Saturation field of competing exchange on the stacked square-hexagon-dodecagon lattice, J = (1, 0.8, −1, 0.5)

Spins 1/2 sit on the infinite stacked square-hexagon-dodecagon lattice (identical layers directly above each other). Its 3D cell has twelve sites (A1 to A12), and A10(−1,1,0) is A10 shifted by (−1,1,0) cells. Each cell's 30 bonds form four symmetry classes:
class 1, J₁ = 1: A1–A4, A2–A3, A5–A6, A7–A9, A8–A11, A10–A12 (in a layer, making dimers)
class 2, J₂ = 0.8: A1–A2, A3–A4, A5–A11, A6–A8, A7–A10, A9–A12 (in a layer, making dimers)
class 3, J₃ = −1: A1–A5, A2–A10(−1,1,0), A3–A8(0,1,0), A4–A9, A6–A7, A11–A12(−1,0,0) (in a layer, making dimers)
class 4, J₄ = 0.5: A1–A1(0,0,1), A2–A2(0,0,1), A3–A3(0,0,1), A4–A4(0,0,1), A5–A5(0,0,1), A6–A6(0,0,1), A7–A7(0,0,1), A8–A8(0,0,1), A9–A9(0,0,1), A10–A10(0,0,1), A11–A11(0,0,1), A12–A12(0,0,1) (between layers, making chains)
H = Σ J Sᵢ·Sⱼ − h Σ Sᶻᵢ counts each bond once, with ħ = 1. Bound h*, the least h at which the fully polarized state is a ground state.

Bounds are rounded outwards (lower ones down, upper ones up), and a tiny safety margin can shift even round values. Gaps come from the printed bounds.

Let p₁, p₂, p₃, p₄ average the singlet projector Π = 1/4 − S·S by class, and n average ν = 1/2 − Sᶻ. A cell's energy exceeds the polarized state's by −6p₁ − 4.8 p₂ + 6p₃ − 6p₄ + 12hn. Since 0 ≤ Πᵢⱼ ≤ νᵢ + νⱼ, and the antiferromagnetic couplings sum to 2.8 at A1, h* ≤ 2.8.

Give a magnon, or one flipped spin, the amplitudes u = −2, 2, 2, −2, −5, 6, 6, −5, −5, −5, 6, 6 on A1, A2, A3, A4, A5, A6, A7, A8, A9, A10, A11, A12, changing sign with each step along the second or third axis. A bond's Π is then (Δu)²/2, and by class Σ(Δu)² is 4 × 11² = 484, 2 × 4² + 4 × 11² = 516, 4 × 3² = 36 and 4 × 4² + 4 × 10² + 4 × 12² = 1040. So h* ≥ (484 + 0.8 × 516 − 36 + 0.5 × 1040)/(2 × 260) = 863/325 > 2.655.

This optimized state lies below the polarized one for h under its entry, by interval arithmetic.
state | h* ≥
one magnon, with Bloch phases (120°, −120°, 180°) per cell | 2.666
A search for compact bound states of two, three or four magnons found none that beats one magnon.

Spread the coefficients of −6p₁ − 4.8 p₂ + 6p₃ − 6p₄ + 12hn over a cluster to make an operator W, perhaps with added terms whose weights cancel over equivalent places. If W ≥ 0, then summing its symmetry copies shows that no state lies below the polarized one, so h* ≤ h. Here are two of 24 clusters tried with tuned weights, each the best trade-off of bound and simplicity in its size range:
I, a hexagon with two of its 14 neighbours: A1, A2, A3, A3(0,0,1), A4(0,0,1), A1(0,0,1), A9(0,0,1), A10(−1,1,0)
II, a hexagon with three of its 18 neighbours: A1, A4, A9, A7, A6, A5, A8, A5(0,0,1), A5(0,0,−1)
The table has the best h at which a search by Newton's method certified each, to 0.001, with the number of free weights in brackets.
cluster | sites | equal weights | tuned weights | added pair terms | added three-site terms | gap relative to 2.666 | seconds
I | 8 | 3.552 | 2.801 (3) | 2.801 (7) | 2.801 (19) | 5.1% | 1
II | 9 | 4.066 | 2.667 (11) | 2.667 (35) | 2.667 (101) | 0.038% | 1

At h = 2.67, number the sites of II from 1 to 9 and share out these weights evenly:
Π, class 1, total −6: −2 over 1–2; −2 over 3–4; −2 over 5–6
Π, class 2, total −4.8: −4.8 over 5–7
Π, class 3, total 6: 2 over 1–6; 2 over 2–3; 2 over 4–5
Π, class 4, total −6: −6 over 6–8, 6–9
ν, total 32.04: 1.74 over 1; 1.74 over 2; 1.74 over 3; 1.74 over 4; 6.54 over 5; 7.74 over 6; 4.79 over 7; 6.01 over 8, 9
With 1 to 6 flipped spins, W's lowest levels are 0.0038, 0.14, 0.42, 1.3, 3.2, 6.8, and no other sector of flipped spins goes below the least of them. Interval Cholesky factorization proves W ≥ 0.0038 outside the polarized state, where it vanishes, so h* ≤ 2.67. The table's 2.667 comes from a separate certificate at that h, with the weights tuned to seven decimals.

The best upper bound is the table's entry for II with tuned weights, whose certificate isn't printed. So 2.666 ≤ h* ≤ 2.667. The two sides are only 0.001 apart.